A sum of squares for the cluster model in a field on an open ladder of four rungs

Each site has a spin ½ with Pauli matrices X, Y, Z, and a string is a product of these. Enclose the lowest eigenvalue E₀ of
  (a) H = −2X₁Z₂Z₃ − 2Z₁X₂Z₄ − 3Z₁X₃Z₄Z₅ − 3Z₂Z₃X₄Z₆ − 3Z₃X₅Z₆Z₇ − 3Z₄Z₅X₆Z₈ − 2Z₅X₇Z₈ − 2Z₆Z₇X₈ − 2Y₁ − 2Y₂ − Y₃ − Y₄ − Y₅ − Y₆ − 2Y₇ − 2Y₈
  (b) H = −2X₁Z₂Z₃ − 2Z₁X₂Z₄ − Z₁X₃Z₄Z₅ − Z₂Z₃X₄Z₆ − Z₃X₅Z₆Z₇ − Z₄Z₅X₆Z₈ − 2Z₅X₇Z₈ − 2Z₆Z₇X₈ − Y₁ − Y₂ − Y₃ − Y₄ − Y₅ − Y₆ − Y₇ − Y₈

Bounds are rounded outwards (lower ones down, upper ones up). Unless stated otherwise, percentages come from the rounded numbers as printed.

(a) Giving each term its own lowest eigenvalue, E₀ ≥ −32. The aim is to write the energy as a constant plus squares A†A, whose means cannot be negative. H is unchanged by the site permutations (1 2)(3 4)(5 6)(7 8) and (1 7)(2 8)(3 5)(4 6). Average the ground state over the group that these generate, and write ≃ between operators that then have equal means. Then H ≃ −8X₁Z₂Z₃ − 12Z₁X₃Z₄Z₅ − 8Y₁ − 4Y₃. In A†A, two strings with real coefficients leave a cross term only if they commute, and a relative factor i reverses that. Take
  A₁ = 8 − 5X₁Z₂Z₃ − 3Z₁X₂Z₄ − 3Y₁ − 5iX₁X₂Z₃ − 2iZ₁X₂X₄ − 3iZ₁Z₂Z₄
    A₁†A₁ = 145 − 80X₁Z₂Z₃ − 48Z₁X₂Z₄ − 48Y₁ − 32Y₂ − 12Y₄ + 30Z₁X₂Z₃ − 12X₁X₂X₄ − 18X₁Z₂Z₄ − 12Y₂Y₄ ≃ 145 − 128X₁Z₂Z₃ − 80Y₁ − 12Y₃ + 12Z₁X₂Z₃ − 12X₁X₂X₃ − 12Y₁Y₃
  A₂ = 4 − 4Z₂Z₃X₄Z₆ − Y₂ − Y₄ + iX₁X₂Z₄
    A₂†A₂ = 35 − 32Z₂Z₃X₄Z₆ − 8Y₂ − 8Y₄ + 2Y₂Y₄ − 2X₁Z₂Z₄ + 2X₁X₂X₄ ≃ 35 − 32Z₁X₃Z₄Z₅ − 8Y₁ − 8Y₃ + 2Y₁Y₃ − 2Z₁X₂Z₃ + 2X₁X₂X₃
Let W = A₁†A₁ + 6A₂†A₂, and compare it with the energy term by term:
operator | coefficient in W | in 16H
X₁Z₂Z₃ | −128 | −128
Z₁X₃Z₄Z₅ | 6·(−32) = −192 | −192
Y₁ | −80 + 6·(−8) = −128 | −128
Y₃ | −12 + 6·(−8) = −60 | −64
Z₁X₂Z₃ | 12 + 6·(−2) = 0 | 0
X₁X₂X₃ | −12 + 6·2 = 0 | 0
Y₁Y₃ | −12 + 6·2 = 0 | 0
1 | 145 + 6·35 = 355 | 0
So 16H ≃ W − 355 − 4Y₃. As ⟨W⟩ ≥ 0 and no string's mean exceeds 1 in size, E₀ ≥ (−355 − 4)/16 = −359/16 = −22.4375.

For an upper bound, start from the state with X₁Z₂Z₃ = Z₁X₂Z₄ = Z₁X₃Z₄Z₅ = Z₂Z₃X₄Z₆ = Z₃X₅Z₆Z₇ = Z₆Z₇X₈ = Z₄Z₅X₆Z₈ = Z₅X₇Z₈ = 1. With c = cos θ and s = sin θ, U = exp(iθG/2) has U†PU = cP + i·sPG if P anticommutes with G. Apply U in turn for
  G = Z₅X₇X₈, c₁ = 24/25, s₁ = 7/25
  G = Z₃X₅Z₆X₇, c₂ = 24/25, s₂ = 7/25
  G = X₁X₂Z₄, c₃ = 24/25, s₃ = 7/25
  G = X₂Z₃X₄Z₆, c₄ = 24/25, s₄ = 7/25
Only products of the fixed strings have nonzero means in the starting state, so ⟨X₁Z₂Z₃⟩ = ⟨Z₁X₂Z₄⟩ = c₃c₄ = 576/625, ⟨Z₁X₃Z₄Z₅⟩ = c₃ = 24/25, ⟨Z₂Z₃X₄Z₆⟩ = c₄ = 24/25, ⟨Z₃X₅Z₆Z₇⟩ = c₂ = 24/25, ⟨Z₄Z₅X₆Z₈⟩ = c₁ = 24/25, ⟨Z₅X₇Z₈⟩ = ⟨Z₆Z₇X₈⟩ = c₁c₂ = 576/625, ⟨Y₁⟩ = s₃ = 7/25, ⟨Y₂⟩ = s₄ = 7/25, ⟨Y₃⟩ = ⟨Y₄⟩ = ⟨Y₅⟩ = ⟨Y₆⟩ = 0, ⟨Y₇⟩ = s₂ = 7/25, ⟨Y₈⟩ = s₁ = 7/25. This gives ⟨H⟩ = −2·(576/625) − 2·(576/625) − 3·(24/25) − 3·(24/25) − 3·(24/25) − 3·(24/25) − 2·(576/625) − 2·(576/625) − 2·(7/25) − 2·(7/25) − 2·(7/25) − 2·(7/25) = −21.1328.

Hence −22.4375 ≤ E₀ ≤ −21.1328, a gap of 6.2% of the trial energy's depth below the spectrum's mean (at 0). Numerically (uncertified) E₀ ≈ −21.3545, so the lower bound has 83% of the slack. Of the unrounded lower bound's slack in the ground state, in shares rounded to add up, the squares in turn hold 20%, 59%, and the leftover terms 21%.

(b) Term by term, E₀ ≥ −20. Average as before. Then H ≃ −8X₁Z₂Z₃ − 4Z₁X₃Z₄Z₅ − 4Y₁ − 4Y₃. Take
  A₁ = 6 − 6Z₃X₅Z₆Z₇ − 3Y₃ − Y₇ − 3iZ₁Z₂Z₃ − 2iX₁X₂Z₄
    A₁†A₁ = 95 − 72Z₃X₅Z₆Z₇ − 36Y₃ − 12Y₇ + 6Y₃Y₇ − 18Z₁Z₂X₃ − 12Y₁Y₂Z₃Z₄ ≃ 95 − 72Z₁X₃Z₄Z₅ − 36Y₃ − 12Y₁ + 6Y₁Y₅ − 18Z₁Z₂X₃ − 12Y₁Y₂Z₃Z₄
  A₂ = 3Y₁ − 2Y₅ − 3iX₁X₂Z₄
    A₂†A₂ = 22 − 12Y₁Y₅ − 18Z₁X₂Z₄ ≃ 22 − 12Y₁Y₅ − 18X₁Z₂Z₃
  A₃ = 10 − Z₅X₇Z₈ − 8Z₆Z₇X₈ − 4Y₈ − 3iX₆Z₇X₈
    A₃†A₃ = 190 − 20Z₅X₇Z₈ − 160Z₆Z₇X₈ − 80Y₈ + 16Z₅Z₆Y₇Y₈ − 48Y₆ + 24X₆Z₇Z₈ ≃ 190 − 180X₁Z₂Z₃ − 80Y₁ + 16Y₁Y₂Z₃Z₄ − 48Y₃ + 24Z₁Z₂X₃
Let W = 4A₁†A₁ + 2A₂†A₂ + 3A₃†A₃:
operator | in W | in 72H
X₁Z₂Z₃ | 2·(−18) + 3·(−180) = −576 | −576
Z₁X₃Z₄Z₅ | 4·(−72) = −288 | −288
Y₁ | 4·(−12) + 3·(−80) = −288 | −288
Y₃ | 4·(−36) + 3·(−48) = −288 | −288
Y₁Y₅ | 4·6 + 2·(−12) = 0 | 0
Z₁Z₂X₃ | 4·(−18) + 3·24 = 0 | 0
Y₁Y₂Z₃Z₄ | 4·(−12) + 3·16 = 0 | 0
1 | 4·95 + 2·22 + 3·190 = 994 | 0
So 72H ≃ W − 994. As ⟨W⟩ ≥ 0, E₀ ≥ −497/36 ≥ −13.8056.

For an upper bound, take the state with X₁Z₂Z₃ = Z₁X₂Z₄ = Z₁X₃Z₄Z₅ = Z₂Z₃X₄Z₆ = Z₃X₅Z₆Z₇ = Z₆Z₇X₈ = Z₄Z₅X₆Z₈ = Z₅X₇Z₈ = 1. Only products of the fixed strings have nonzero means, so ⟨Y₁⟩ = ⟨Y₂⟩ = ⟨Y₃⟩ = ⟨Y₄⟩ = ⟨Y₅⟩ = ⟨Y₆⟩ = ⟨Y₇⟩ = ⟨Y₈⟩ = 0. This gives ⟨H⟩ = −2 − 2 − 1 − 1 − 1 − 1 − 2 − 2 = −12.

Hence −13.8056 ≤ E₀ ≤ −12, a gap of 15% of the trial energy's depth below the spectrum's mean (at 0). Numerically E₀ ≈ −12.8542, so the lower bound has 53% of the slack. The squares hold 45%, 13%, 42%.